A particle in a polyiamond of 33 triangles

·· ▼A ▲B ·· ▲C ·· ▲D ▼E ··
·· ·· ▼F ▲G ▼H ▲I ▼J ▲K ··
·· ▼L ▲M ▼N ▲O ▼P ▲Q ▼R ▲S
·· ▲T ▼U ▲V ▼W ▲X ▼Y ▲Z ▼a
▲b ▼c ▲d ▼e ·· ▼f ▲g ·· ··

These equilateral triangles of side 1 are joined along their common edges. Bound the lowest eigenvalue λ₁ of the continuum −∇² with hard walls. How much must be known about the higher levels?

Bounds are rounded outwards (lower ones down, upper ones up), and the tabulated levels μ are rounded down and Ritz values up. Gaps come from the printed bounds.

The area is 33√3/4, so Faber–Krahn gives λ₁ ≥ 1.271. Along the three lattice directions, chord lengths ℓ are at most (5, 5, 4) in N, O and W; (5, 4, 4) in P; (5, 5, 3) in G. Each chord costs at least π²/ℓ², |∇ψ|² is 2/3 of the three squared derivatives' sum, and no triangle, listed or not, has a smaller Σ1/ℓ² than the first, so λ₁ ≥ (2π²/3)(1/25 + 1/25 + 1/16) ≥ 0.9376.

Crouzeix–Raviart functions are linear on each triangle and match only at edge midpoints. Their lowest level μ obeys μu = 16u − 4s, where s sums u over the other edges of an edge's two triangles. By Collatz–Wielandt, the largest s/u for any positive u on the 38 inner edges bounds μ from below:

edge | u | s | s/u ≤
AB | 4 | 11 | 2.750
BF | 11 | 4 + 35 = 39 | 3.546
CH | 30 | 51 + 57 = 108 | 3.600
DE | 7 | 24 | 3.429
DJ | 24 | 7 + 51 + 29 = 87 | 3.625
FG | 35 | 11 + 51 + 63 = 125 | 3.572
GH | 51 | 30 + 35 + 63 + 57 = 185 | 3.628
GN | 63 | 35 + 51 + 61 + 81 = 228 | 3.620
HI | 57 | 30 + 51 + 51 + 75 = 207 | 3.632
IJ | 51 | 24 + 57 + 75 + 29 = 185 | 3.628
IP | 75 | 57 + 51 + 87 + 76 = 271 | 3.614
JK | 29 | 24 + 51 + 30 = 105 | 3.621
KR | 30 | 29 + 53 + 26 = 108 | 3.600
LM | 30 | 61 + 47 = 108 | 3.600
MN | 61 | 63 + 30 + 47 + 81 = 221 | 3.623
MU | 47 | 30 + 61 + 30 + 49 = 170 | 3.618
NO | 81 | 63 + 61 + 87 + 82 = 293 | 3.618
OP | 87 | 75 + 81 + 82 + 76 = 314 | 3.610
OW | 82 | 81 + 87 + 64 + 65 = 297 | 3.622
PQ | 76 | 75 + 87 + 53 + 60 = 275 | 3.619
QR | 53 | 30 + 76 + 60 + 26 = 192 | 3.623
QY | 60 | 76 + 53 + 54 + 35 = 218 | 3.634
RS | 26 | 30 + 53 + 11 = 94 | 3.616
Sa | 11 | 26 + 13 = 39 | 3.546
TU | 30 | 47 + 13 + 49 = 109 | 3.634
Tc | 13 | 30 + 7 + 10 = 47 | 3.616
UV | 49 | 47 + 30 + 64 + 35 = 176 | 3.592
VW | 64 | 82 + 49 + 35 + 65 = 231 | 3.610
Ve | 35 | 49 + 64 + 13 = 126 | 3.600
WX | 65 | 82 + 64 + 54 + 36 = 236 | 3.631
XY | 54 | 60 + 65 + 36 + 35 = 196 | 3.630
Xf | 36 | 65 + 54 + 10 = 129 | 3.584
YZ | 35 | 60 + 54 + 13 = 127 | 3.629
Za | 13 | 11 + 35 = 46 | 3.539
bc | 7 | 13 + 10 = 23 | 3.286
cd | 10 | 13 + 7 + 13 = 33 | 3.300
de | 13 | 35 + 10 = 45 | 3.462
fg | 10 | 36 | 3.600

So μ ≥ 16 − 4×109/30 = 22/15, from QY and TU. Liu's bound 1/λ₁ ≤ 1/μ + (0.1893h)² allows for what such functions miss on triangles of side h. With h = 1 it gives λ₁ ≥ 1.393. From above, take a continuous piecewise linear ψ with these values on the lattice with h = 1/2, where dots lie on the wall:

     ·   ·   ·       ·       ·   ·   ·
       ·   0   ·   ·   ·   ·   1   ·
         ·   1   ·   4   ·   3   ·
           ·   4   9  11  10   7   ·
     ·   ·   ·  11  16  17  14   8   ·
       ·   3  10  17  20  19  14   7   ·
         ·   8  14  18  18  15  10   4   ·
       ·   5   9  11  12  11   8   4   ·
     ·   2   5   5   ·   5   ·   ·   ·
   ·   1   2   2   ·   ·   1   ·
 ·   ·   ·   ·   ·       ·   ·   ·

With Σψ² = 4634 and Σψψ′ = 12108 over neighbouring pairs, λ₁ ≤ 32(13902 − 12108)/(13902 + 12108) ≤ 2.208. On finer meshes, the same two methods give:

h | edges | μ | lower | upper | gap/upper | time
1/2 | 175 | 1.78203 | 1.754 | 2.199 | 20% | 9 ms
1/4 | 746 | 1.887 | 1.879 | 2.051 | 8.4% | 20 ms
1/8 | 3076 | 1.9307 | 1.928 | 1.998 | 3.5% | 50 ms
1/16 | 12488 | 1.949 | 1.948 | 1.977 | 1.5% | 0.6 s (also bounding λ₂ to λ₅)

The finest mesh also proves λ₂ ≥ ρ = 4.05. For a normalized trial state u of energy Λ < ρ and a field σ with div σ = −Λu, let η² = ∫|σ − ∇u|². Lehmann–Goerisch gives 1/λ₁ ≤ 1/Λ + ρη²/(Λ²(ρ − Λ)).

degree | triangles | η² | lower | upper Λ | gap/upper | time
2 | 132 | 0.054 | 1.89 | 2.001 | 5.5% | 10 ms
4 | 132 | 0.0143 | 1.944 | 1.972 | 1.4% | 20 ms
2 | 288, graded | 0.0071 | 1.955 | 1.969 | 0.71% | 20 ms
4 | 444, graded | 6.6×10⁻⁵ | 1.96259 | 1.962722 | 0.0067% | 80 ms

Keep degree 4 without grading, whose lowest Ritz values are 1.972, 4.074, 5.244 and 6.592. With n states, ρ must bound level n + 1 and exceed the n-th of these.

n | source of ρ | ρ | λ₁ ≥ | gap/1.972
1 | two equal discs (Krahn–Szegő) | 2.54 | 1.909 | 3.2%
1 | h = 1/2 | 3.70 | 1.941 | 1.6%
1 | h = 1/4 | 3.94 | 1.943 | 1.5%
1 | h = 1/16 | 4.05 | 1.944 | 1.4%
2 | h = 1/16 | 5.18 | 1.948 | 1.2%
4 | h = 1/16 | 8.25 | 1.952 | 1.0%